Building a superpotential for the attractive Hellmann potential, one function at a time

In the continuum in three dimensions, H = −½∇² + V(r) in atomic units, with V(r) = −(1 + 10e^(−r))/r. Bound the lowest level E with ℓ = 3 and with ℓ = 6 by factorizing H. Errors are relative to the binding energy.

Bounds are rounded outwards (lower ones down, upper ones up). Errors come from the printed numbers, unless stated otherwise.

For ℓ = 3 and any φ(r), let A = d/dr − 4/r + φ. On reduced radial functions H = ½A†A + L, where L = V + ½(φ′ + 8φ/r − φ²), so E ≥ inf L (Barta), as A†A ≥ 0. If the solution of Au = 0 has a finite norm and energy, it gives the upper bound ⟨L⟩. Maximizing inf L is a convex problem. Of 27 candidate terms, each step adds the one that does best and can be rounded and proved in interval arithmetic, with near ties going to the shorter formula. A few of the others, picked by rank, are compared with it, using unrounded and uncertified optima. The tables give each step's bounds, L at a few radii, and the time to round and prove the lower bound. Errors are measured from the middle of the node count's interval.

1. Alone, 1/r leaves an error of 30%. Using 1/√r instead would make it 1.9 times as large, and using e^(−0.2r) instead would make it 2.8 times as large. With φ = 3.5/r, L = 6.125/r² − 1/r − 10e^(−r)/r ≥ −0.0409, tightest at r ≈ 12.
2. Adding r/√(400 + r²) removes 90% of the error. That gain would be 94% as large with r e^(−0.0004r²), 82% with e^(−0.2r) and 48% with 1/√r. With φ = 1.84/r + 0.235r/√(400 + r²), L = 4.7472/r² − 1/r + 0.6251/√(400 + r²) − 0.0276125r²/(400 + r²) − 10e^(−r)/r − 0.1175r²/(400 + r²)^(3/2) ≥ −0.0323, tightest at r ≈ 13 and 41. Here u = r^(2.16) exp(−0.235√(400 + r²)).
3. Adding e^(−0.2r) removes 42% of the error. That gain would be 44% as large with r e^(−0.01r²), 13% with r e^(−0.2r) and under 1% with 1/√r. With φ = 2.5/r + 0.19r/√(400 + r²) − 0.49e^(−0.2r), L = 5.625/r² − 1/r − 0.735e^(−0.2r)/r + 0.049e^(−0.2r) − 0.12005e^(−0.4r) + 0.38/√(400 + r²) + 0.0931r e^(−0.2r)/√(400 + r²) − 0.01805r²/(400 + r²) − 10e^(−r)/r − 0.095r²/(400 + r²)^(3/2) ≥ −0.03191, tightest at r ≈ 17.
4. Adding r e^(−0.02r) removes 84% of the error. That gain would be 98% as large with r e^(−0.0025r²). With φ = 2.97/r − 0.24r/√(400 + r²) − 0.78e^(−0.2r) + 0.02145r e^(−0.02r), φ′ = −2.97/r² − 96/(400 + r²)^(3/2) + 0.156e^(−0.2r) + 0.000429(50 − r)e^(−0.02r) and L ≥ −0.031453, tightest at r ≈ 9.5 and 19.
5. Adding r e^(−0.04r²) removes 57% of the error. That gain would be 30% as large with r e^(−0.2r). With φ = 2.92/r − 0.23r/√(400 + r²) − 0.759e^(−0.2r) + 0.021035r e^(−0.02r) − 0.0058r e^(−0.04r²), φ′ = −2.92/r² − 92/(400 + r²)^(3/2) + 0.1518e^(−0.2r) + 0.0004207(50 − r)e^(−0.02r) + 0.000232(2r² − 25)e^(−0.04r²) and L ≥ −0.031405, tightest at r ≈ 16 and 30.

A validated node count gives −0.0313683 < E < −0.0313682.
step | lower | error | upper | error | L(6) | L(12) | L(17) | L(24) | L(40) | time
1 | −0.0409 | 30% | u ∉ L² | – | −0.0007 | −0.0408 | −0.0376 | −0.0310 | −0.0212 | 0.3 s
2 | −0.0323 | 3.0% | −0.03111 | 0.82% | −0.01174 | −0.03221 | −0.03204 | −0.03193 | −0.03225 | 70 ms
3 | −0.03191 | 1.7% | −0.031330 | 0.12% | −0.02319 | −0.03159 | −0.03190 | −0.03145 | −0.02909 | 0.1 s
4 | −0.031453 | 0.27% | u ∉ L² | – | −0.02854 | −0.031401 | −0.031446 | −0.031436 | −0.030966 | 0.2 s
5 | −0.031405 | 0.12% | u ∉ L² | – | −0.030645 | −0.031386 | −0.031402 | −0.031378 | −0.030982 | 0.3 s

Refitting without one term multiplies the final unrounded error by 340 (1/r), 5.5 (r/√(400 + r²)), 25 (e^(−0.2r)), 11 (r e^(−0.02r)) and 2.3 (r e^(−0.04r²)). At step 5 the dual optimum (uncertified), the lowest-energy distribution that these terms can't rule out, puts probabilities 0.0008, 0.0947, 0.7172 and 0.1873 at r ≈ 1.873, 8.036, 16.07 and 29.69. Its ⟨r⟩ ≈ 17.8 and ⟨V⟩ ≈ −0.0638 compare with the true 17.8 and −0.0635.

For ℓ = 6, L = V + ½(φ′ + 14φ/r − φ²).

1. Alone, 1/√r leaves an error of 7.6%. Using 1/r instead would make it 2.1 times as large, and using e^(−0.1r) instead would make it 12 times as large. With φ = 1/√r, L = 6.75/r^(3/2) − 1.5/r − 10e^(−r)/r ≥ −0.01098, tightest at r ≈ 46. Here u = r⁷ exp(−2√r).
2. Adding 1/(20 + r) removes 94% of the error. That gain would be 96% as large with r/(100 + r²). With φ = 3.3/√r − 22.58/(20 + r), L = 22.275/r^(3/2) − 6.445/r − 158.06/(r(20 + r)) + 74.514/(√r (20 + r)) − 243.6382/(20 + r)² − 10e^(−r)/r ≥ −0.01025, tightest at r ≈ 41 and 73. Here u = r⁷ (20 + r)^(22.58) exp(−6.6√r).
3. Adding r/√(100 + r²) removes 85% of the error. That gain would be 99.6% as large with r/(400 + r²). With φ = 1.08/√r − 7.1/(20 + r) + 0.09349r/√(100 + r²), φ′ = −0.54/r^(3/2) + 7.1/(20 + r)² + 9.349/(100 + r²)^(3/2) and L ≥ −0.0102108, tightest at r ≈ 38 and 63.

A validated node count gives −0.010204082 < E < −0.010204081.
step | lower | error | upper | error | L(20) | L(39) | L(51) | L(66) | L(90) | time
1 | −0.01098 | 7.6% | −0.00985 | 3.5% | 0.00047 | −0.01075 | −0.01088 | −0.01014 | −0.00876 | 20 ms
2 | −0.01025 | 0.45% | −0.0101968 | 0.071% | −0.00651 | −0.010248 | −0.010237 | −0.010245 | −0.010219 | 70 ms
3 | −0.0102108 | 0.066% | −0.01020397 | 0.0011% | −0.009612 | −0.0102102 | −0.0102085 | −0.0102104 | −0.0101790 | 0.1 s

At step 3 the dual optimum (uncertified), the lowest-energy distribution that these terms can't rule out, puts probabilities 0.41 and 0.59 at r ≈ 36.9 and 63.2. Its ⟨r⟩ ≈ 52.4 and ⟨V⟩ ≈ −0.0204 compare with the true 52.5 and −0.0204.

These factorizations alone put the excitation energy between 0.021119 and 0.021202.